Li₅¹⁴⁺ as a regular pentagon: a lower bound from the local energy, built term by term

An electron moves around these fixed nuclei, with positions (x, y, z) in bohr:
  1: charge 3 at (0.51, 0, 0)
  2: charge 3 at (0.158, 0.485, 0)
  3: charge 3 at (−0.413, 0.3, 0)
  4: charge 3 at (−0.413, −0.3, 0)
  5: charge 3 at (0.158, −0.485, 0)
E is the ground-state energy. In atomic units, without the constant repulsion between the nuclei, H = −∇²/2 + V, where V is the sum over the nuclei of −(charge)/(distance from the nucleus). Write Δ for ∇².
A variational calculation with many Gaussians gives E ≈ −23.82 (computed). The task is to prove a lower bound without a basis set.

Terms that are alike share a coefficient, and are written as sums:
  Σ is over all the nuclei
  Σ_K is over the pairs (1, 2), (1, 5), (2, 3), (3, 4) and (4, 5), 0.60 apart
Inside a sum, a is the electron's distance from the first nucleus and b from the second. So |∇a| = 1 and Δa = 2/a, and c = ∇a·∇b is the cosine of the angle between the directions to the two nuclei. Also r² = x² + y² + z².

The local energy of φ = exp(−S) is
  W = Hφ/φ = V + ΔS/2 − |∇S|²/2.
For any state ψ, integration by parts gives ⟨ψ|H − W|ψ⟩ = ∫|∇ψ − ψ∇φ/φ|²/2 ≥ 0, so E ≥ inf W (Barta's inequality). Here S must be finite inside the region. It may have cusps, but no kink across a surface, which would add a delta function to W. W is concave in the coefficients of S, so optimizing them is a convex problem with one constraint for each configuration, and only a few constraints are active. Adding a multiple of f to S changes W at the rate Δf/2 − ∇S·∇f. It can raise the best bound by at most its coefficient times the sum of these rates, weighted by the active constraints' Lagrange multipliers. Limits are for ε → 0⁺. Where W diverges, the constraint is that its leading coefficient is not negative, and the rates are those of that coefficient. The rates use the printed coefficients. Multipliers and optimized values are only computed. The multipliers add up to 1, apart from those where W diverges, and negligible ones are left out. “Proved” means that W ≥ the bound was verified for all configurations by interval arithmetic on boxes, with 1/r as a coordinate far away, and with each pole bounded through its coefficient. Proved bounds are rounded down, and the gaps and their percentages come from the bounds and E as printed.

Start with S = α Σ(a), a product of orbitals on all the nuclei. W's poles at the nuclei must not be negative, so α ≥ 3. But far away all the ∇a are parallel, so |∇S|² tends to at least 225, and the best bound is only −225/2. S needs each cusp only near its own nucleus.

Each new term comes from a scan of simple ones, with additive constants sized from the variational calculation. Every candidate in turn is added, with all the coefficients roughly optimized, and one is picked by how close its bound comes to the computed E, with a penalty for a long formula. The other candidates shown are sampled afterwards, favouring those that gain, but leaving out any that beat it or nearly tie. Pairs of the candidates shown are tried too, though some may be skipped. A pair is kept only if it looks clearly better than those tried that include the term picked and have no tiny coefficient. The search also tries dropping a term that it added earlier, or changing any additive constant in it. These tries are reported only when they are adopted.

Round 1. About 60 candidates are tried for a term βf, including these:
  f = ln(Σ(exp(−6a))), for which, with m for the sum, ∇m = Σ((−6 exp(−6a))∇a), Δm = Σ((36 − 12/a) exp(−6a)) and Δf = Δm/m − |∇m|²/m².
  f = ln(Σ(1/(1 + a))), for which, with m for the sum, ∇m = Σ((−1/(1 + a)²)∇a), Δm = Σ(2/(1 + a)³ − 2/(a(1 + a)²)) and Δf = Δm/m − |∇m|²/m².
  f = Σ_K(1/(a² + b²)), Δf = Σ_K(−12/(a² + b²)² + 8a²/(a² + b²)³ + 8b²/(a² + b²)³ + 16abc/(a² + b²)³).
  f = Σ_K((a − b)⁴), Δf = Σ_K(8(a − b)³/a − 8(a − b)³/b + 24(1 − c)(a − b)²).
  f = ln(Σ(exp(−2.5a))), for which, with m for the sum, ∇m = Σ((−2.5 exp(−2.5a))∇a), Δm = Σ((6.25 − 5/a) exp(−2.5a)) and Δf = Δm/m − |∇m|²/m².
  f = z²/(0.5 + r²)², Δf = 2/(0.5 + r²)² − 28z²/(0.5 + r²)³ + 24r²z²/(0.5 + r²)⁴.
  f = ln(0.5 + r²), Δf = 6/(0.5 + r²) − 4r²/(0.5 + r²)².
With all the coefficients optimized again:
  f | best β | bound
  ln(Σ(exp(−6a))) | −0.42 | −26.2
  ln(Σ(1/(1 + a))) | −16 | −25.9
  Σ_K(1/(a² + b²)) | no gain (meaning under about 1% of what is left to gain)
  Σ_K((a − b)⁴) | −1.6 | −30.8
  ln(Σ(exp(−2.5a))) | −2.0 | −24.5
  z²/(0.5 + r²)² | no gain
  ln(0.5 + r²) | no gain
Keep ln(Σ(exp(−2.5a))), so that S = α Σ(a) + β ln(Σ(exp(−2.5a))).
With β = −1.96 and α = 0.15, E ≥ −24.5 is proved, which leaves a gap of 0.68 to the computed E.
At the optimum, the active constraints are:
  (1) (0, 0, 0.2), 0.55 from nuclei 1, 2, 3, 4 and 5: multiplier 0.65
  (2) (0.647, 0, 0), 0.14 from nucleus 1: multiplier 0.35

Round 2. About 60 candidates are tried for a term γf, including these:
  f = ln(Σ(exp(−6a))).
  f = Σ(√(0.2 + a²)), Δf = Σ(3/√(0.2 + a²) − a²/((0.2 + a²)√(0.2 + a²))).
  f = √(0.5 + r²), Δf = 3/√(0.5 + r²) − r²/((0.5 + r²)√(0.5 + r²)).
  f = z²/√(0.05 + r²), Δf = −7z²/((0.05 + r²)√(0.05 + r²)) + 3r²z²/((0.05 + r²)²√(0.05 + r²)) + 2/√(0.05 + r²).
  f = z²/√(0.5 + r²), Δf = −7z²/((0.5 + r²)√(0.5 + r²)) + 3r²z²/((0.5 + r²)²√(0.5 + r²)) + 2/√(0.5 + r²).
  f = Σ_K(ab/(a + b)), Δf = Σ_K(2a/(b(a + b)) + 2b/(a(a + b)) + 2c/(a + b) − 2a(2 + c)/(a + b)² − 2b(2 + c)/(a + b)² + 4ab(1 + c)/(a + b)³).
With all the coefficients optimized again:
  f | rates at (1), (2) | weighted sum | best γ | bound
  ln(Σ(exp(−6a))) | 9.2, −10 | 2.5 | 0.060 | −24.36
  Σ(√(0.2 + a²)) | 5.6, −9.0 | 0.49 | 0.46 | −24.28
  √(0.5 + r²) | 1.4, −2.1 | 0.18 | 3.2 | −24.07
  z²/√(0.05 + r²) | −3.0, 1.5 | −1.4 | −0.0091 | −24.49
  z²/√(0.5 + r²) | −0.062, 1.0 | 0.31 | 0.037 | −24.49
  Σ_K(ab/(a + b)) | 1.3, −3.3 | −0.31 | −0.14 | −24.47
Keep √(0.5 + r²), so that S = α Σ(a) + β ln(Σ(exp(−2.5a))) + γ√(0.5 + r²).
With γ = 3, β = −2.37 and α = −0.524, E ≥ −24.08 is proved, which leaves a gap of 0.26.
At the optimum, the active constraints are:
  (1) (0.22, 0.16, 0), 0.33 from nuclei 1 and 2: multiplier 0.59
  (2) (0.72, 0, 0), 0.21 from nucleus 1: multiplier 0.41

Round 3. About 50 candidates are tried for a term δf, including these:
  f = ln(Σ(1/(0.3 + a²))), for which, with m for the sum, ∇m = Σ((−2a/(0.3 + a²)²)∇a), Δm = Σ(8a²/(0.3 + a²)³ − 6/(0.3 + a²)²) and Δf = Δm/m − |∇m|²/m².
  f = Σ_K(1/(a² + b²)).
  f = Σ_K(ln(0.5 + (a − b)²)), Δf = Σ_K(4(a − b)/(a(0.5 + (a − b)²)) − 4(a − b)/(b(0.5 + (a − b)²)) + 4(1 − c)/(0.5 + (a − b)²) + 8(a − b)²(c − 1)/(0.5 + (a − b)²)²).
  f = Σ(ln(0.2 + a²)), Δf = Σ(6/(0.2 + a²) − 4a²/(0.2 + a²)²).
  f = Σ_K(ln(a² + b²)), Δf = Σ_K(12/(a² + b²) − 4a²/(a² + b²)² − 4b²/(a² + b²)² − 8abc/(a² + b²)²).
  f = 1/(0.5 + r²), Δf = 8r²/(0.5 + r²)³ − 6/(0.5 + r²)².
With all the coefficients optimized again:
  f | rates at (1), (2) | weighted sum | best δ | bound
  ln(Σ(1/(0.3 + a²))) | −2.9, 2.5 | −0.69 | −0.18 | −23.968
  Σ_K(1/(a² + b²)) | −100, 57 | −36 | −0.0066 | −23.992
  Σ_K(ln(0.5 + (a − b)²)) | 7.1, −8.7 | 0.62 | 0.042 | −24.053
  Σ(ln(0.2 + a²)) | 21, −24 | 2.6 | 0.056 | −23.921
  Σ_K(ln(a² + b²)) | 40, −41 | 6.8 | 0.031 | −23.908
  1/(0.5 + r²) | −6.8, 6.4 | −1.4 | −0.054 | −24.010
Keep Σ_K(ln(a² + b²)), so that S = α Σ(a) + β ln(Σ(exp(−2.5a))) + γ√(0.5 + r²) + δ Σ_K(ln(a² + b²)).
With δ = 0.03, γ = 4.2, β = −2.57 and α = −0.896, E ≥ −23.911 is proved, which leaves a gap of 0.091.
At the optimum, the active constraints are:
  (1) (0.51, 0.1, 0.25), 0.27 from nucleus 1: multiplier 0.43
  (2) (0.31, 0, 0), 0.20 from nucleus 1: multiplier 0.38
  (3) (0.65, 0.17, 0), 0.22 from nucleus 1: multiplier 0.19

Round 4. About 45 candidates are tried for a term ηf, including these:
  f = ln(Σ(1/(1 + a))).
  f = Σ_K((a − b)²), Δf = Σ_K(12 − 4a/b − 4b/a − 4c).
  f = Σ_K(ln(0.2 + (a − b)²)), Δf = Σ_K(4(a − b)/(a(0.2 + (a − b)²)) − 4(a − b)/(b(0.2 + (a − b)²)) + 4(1 − c)/(0.2 + (a − b)²) + 8(a − b)²(c − 1)/(0.2 + (a − b)²)²).
  f = Σ(ln(0.5 + a)), Δf = Σ(2/(a(0.5 + a)) − 1/(0.5 + a)²).
  f = ln(Σ(1/(1 + a)⁴)), for which, with m for the sum, ∇m = Σ((−4/(1 + a)⁵)∇a), Δm = Σ(20/(1 + a)⁶ − 8/(a(1 + a)⁵)) and Δf = Δm/m − |∇m|²/m².
With all the coefficients optimized again:
  f | rates at (1), (2), (3) | weighted sum | best η | bound
  ln(Σ(1/(1 + a))) | 0.813, −1.38, 1.13 | 0.040 | 0.72 | −23.887
  Σ_K((a − b)²) | 0.0079, 3.2, −4.9 | 0.29 | 0.035 | −23.905
  Σ_K(ln(0.2 + (a − b)²)) | −5.6, −2.1, −14 | −5.9 | −0.0089 | −23.881
  Σ(ln(0.5 + a)) | −6.08, 10.6, −8.80 | −0.26 | −0.091 | −23.891
  ln(Σ(1/(1 + a)⁴)) | 3.6, −4.8, 3.8 | 0.45 | 0.053 | −23.894
Keep Σ_K(ln(0.2 + (a − b)²)), so that S = α Σ(a) + β ln(Σ(exp(−2.5a))) + γ√(0.5 + r²) + δ Σ_K(ln(a² + b²)) + η Σ_K(ln(0.2 + (a − b)²)).
With η = −0.009, δ = 0.033, γ = 4.5, β = −2.546 and α = −0.9447, E ≥ −23.883 is proved, which leaves a gap of 0.063.

So far, S = −0.9447 Σ(a) − 2.546 ln(Σ(exp(−2.5a))) + 4.5√(0.5 + r²) + 0.033 Σ_K(ln(a² + b²)) − 0.009 Σ_K(ln(0.2 + (a − b)²))
gives E ≥ −23.883. The gap is 0.26% of the binding energy, −E.

The search went further. Those steps are left out, as each gained little or was not proved, but they did lead to a better bound. The best one proved is E ≥ −23.876, which leaves a gap of 0.056, and comes from
  S = −0.8782 Σ(a) − 2.5255 ln(Σ(exp(−2.5a))) + 4.23√(0.5 + r²) + 0.029 Σ_K(ln(a² + b²)) − 0.007 Σ_K(ln(0.2 + (a − b)²)) + 0.003 Σ_K((a − b)²/(a + b)²).